Two electrons in a double well, in one dimension

Two electrons (ħ = m = 1) move in the continuum on the whole line, in the potential v(x) = −4 exp(−(x + 1.25)²) − 4 exp(−(x − 1.25)²). They have the softened Coulomb repulsion w(r) = 1/√(r² + 0.0625). E is the lowest singlet, and E′ the lowest triplet.

Bounds, including those on v, orbital energies and Onsager's cost, are rounded outwards (lower ones down, upper ones up). Gaps come from the printed numbers.

Cutting the line at ±5 with Neumann conditions can only lower E, and v ≥ −0.001 outside. With one or two electrons out there, their repulsion dropped and the rest bounded as below, the energy is at least −2.927 − 0.001 = −2.928 or −2 × 0.001 = −0.002. So a lower bound for |x| < 5 holds on the whole line, up to −2.928.

Inside the cuts, orbitals 1 to 3 have energies of at least −2.927, −2.731, −1.165. Dropping w gives E ≥ −2 × 2.927 = −5.854.

Onsager: w is positive definite, so the two electrons with countercharges 0.6 and 0.6 at −1.25 and 1.25 have energy ≥ 0, self-terms included. In place of their repulsion, v gains 0.6w(|x + 1.25|) + 0.6w(|x − 1.25|), at a cost of ½(2 + 0.6² + 0.6²)w(0) + 0.36w(2.5) ≤ 5.584. The new levels inside the cuts give E ≥ −2 × 1.320 − 5.584 = −8.224, worse than dropping w.

A preliminary trial state gives E ≤ −5.22. Bazley's inequality w ≥ P[P(w + c)⁻¹P]⁻¹P − c holds for any projection P and shift c > 0. If P keeps the orbital products with energy under the cutoff −5.22 + c, all others stay at or above −5.22, and a finite matrix gives the bound. For the orbitals (1,1) alone, ⟨w⟩ ≈ 1.270 would become 1/0.3333 − 2 ≈ 1.000 at c = 2. The cutoff −3.22 keeps six singlets and gives −5.229. The best trial state's main configurations in the first eight orbitals have these uncertified weights.
orbitals | energy | in that matrix's lowest state | in the best trial state
(1,1) | −2 × 2.927 = −5.854 | 0.6230 | 0.6165
(2,2) | −2 × 2.731 = −5.462 | 0.3664 | 0.3720
(1,3) | −2.927 − 1.165 = −4.092 | 0.0106 | 0.0110
(3,3) | −2 × 1.165 = −2.330 | left out | 0.0004
all others | – | under 0.0005 | 0.0001

Rayleigh–Ritz with walls at ±5 gives upper bounds, and gaps are relative to w's effect, 0.627.
c | cutoff | Neumann states | lower | upper | gap | time
2 | −3.22 | 6 | −5.2286 | −5.2247 | 0.62% | 40 ms
5 | −0.22 | 26 | −5.22753 | −5.22689 | 0.10% | 50 ms
10 | 4.78 | 71 | −5.22734 | −5.22715 | 0.030% | 60 ms
30 | 24.78 | 241 | −5.227269 | −5.227247 | 0.0035% | 0.13 s
At the fixed cutoff 4.78, c = 0.5 gives −5.228052, c = 5 gives −5.227460, c = 10 gives −5.227335 and c = 11 gives only the omitted states' 4.78 − 11 = −6.22. Altogether −5.227269 ≤ E ≤ −5.227247.

The same method encloses the other state.
state | bound without w (inside the cuts) | main orbitals and weight | lower | upper | minus E
lowest triplet | −5.658 | (1,2), 99% | −5.210552 | −5.210541 | [0.016695, 0.016728]

Other repulsions give:
w | E | E′ − E
0.1/√(r² + 0.0625) | [−5.74227, −5.74225] | [0.13083, 0.13086]
0.25/√(r² + 0.0625) | [−5.62101, −5.62098] | [0.07806, 0.07810]
0.5/√(r² + 0.0625) | [−5.47148, −5.47145] | [0.04107, 0.04112]
1.5/√(r² + 0.0625) | [−5.00501, −5.00498] | [0.00831, 0.00836]